A ring of 14 squares around 2/5 of a flux quantum

· A B C ·
· D ○ E ·
F G H I J
K L M N ·

A flux f = 2/5 threads the hole ○, and the lettered unit squares are field-free, with Neumann walls. Bound the lowest eigenvalue λ₁ of the continuum magnetic Laplacian.

Bounds, including those on the difference between two levels, are rounded outwards (lower ones down, upper ones up). Gaps and that difference come from the printed bounds.

For an upper bound, let ψ have constant modulus, and let its phase change only across the strips from the hole to the outside: B, D and E of length 1; HM of length 2. They add like resistors, to Σ1/length = 7/2, so λ₁ ≤ (4π/5)²/(14×7/2) ≤ 0.129.

From below, split ψ into its means on the squares and a remainder, which costs at least π². That gives 1/λ₁ ≤ 1/a + 1/π², where a is the lowest level of the squares' graph Laplacian, with the phase 4π/5 on GH and LM. Less 0.0513, that matrix has these Gaussian pivots:

square | neighbours | diagonal | pivot
A | B D | 1.9487 | 1.949
B | A C | 1.9487 | 1.436
C | B E | 1.9487 | 1.252
D | A G | 1.9487 | 1.150
E | C I | 1.9487 | 1.079
F | G K | 1.9487 | 1.949
G | D F H L | 3.9487 | 2.509
H | G I M | 2.9487 | 2.550
I | E H J N | 3.9487 | 2.664
J | I | 0.9487 | 0.573
K | F L | 1.9487 | 1.313
L | G K M | 2.9487 | 1.312
M | H L N | 2.9487 | 1.264
N | I M | 1.9487 | 0.00043

All 14 are positive, so a > 0.0513 and λ₁ ≥ 0.0510. On Crouzeix–Raviart triangles of diameter h:

h | edges | Liu's bound | linear Ritz | gap/Ritz | time
1 | 95 | 0.0579 | 0.0767 | 25% | 10 ms
1/2 | 358 | 0.0622 | 0.0698 | 11% | 20 ms
1/4 | 1388 | 0.0642 | 0.0673 | 4.6% | 40 ms
1/8 | 5464 | 0.0650 | 0.0663 | 2.0% | 0.2 s

Given Liu's bound on a higher level, Lehmann–Goerisch with quartic elements encloses two.

f | graph bound | given | λ₁ | λ₂ | strips' bound
1/10 | 0.00382 | λ₃ ≥ 0.533 | 0.004907 to 0.004908 | 0.3833 to 0.3834 | π²/1225 ≤ 0.00806
1/5 | 0.0148 | λ₃ ≥ 0.579 | 0.01918 to 0.01919 | 0.3288 to 0.3289 | 4π²/1225 ≤ 0.0323
3/10 | 0.0319 | λ₃ ≥ 0.619 | 0.04110 to 0.04111 | 0.2739 to 0.2740 | 9π²/1225 ≤ 0.0726
2/5 | 0.0510 | λ₃ ≥ 0.646 | 0.06566 to 0.06568 | 0.2284 to 0.2285 | 16π²/1225 ≤ 0.129
9/20 | 0.0581 | λ₃ ≥ 0.653 | 0.07498 to 0.07500 | 0.2137 to 0.2138 | 81π²/4900 ≤ 0.164
1/2 | 0.0610 | λ₃ ≥ 0.655 | 0.07863 to 0.07864 | 0.2083 to 0.2084 | π²/49 ≤ 0.202

At f = 1/2 they avoid crossing by 0.129 to 0.130, and the lower quartic state has these probabilities, in percent and uncertified:

   ·  1.4  0.2  0.9    ·
   ·  4.7    ○  3.8    ·
10.7  9.2  9.0  8.1  8.6
11.7 11.1 10.5 10.1    ·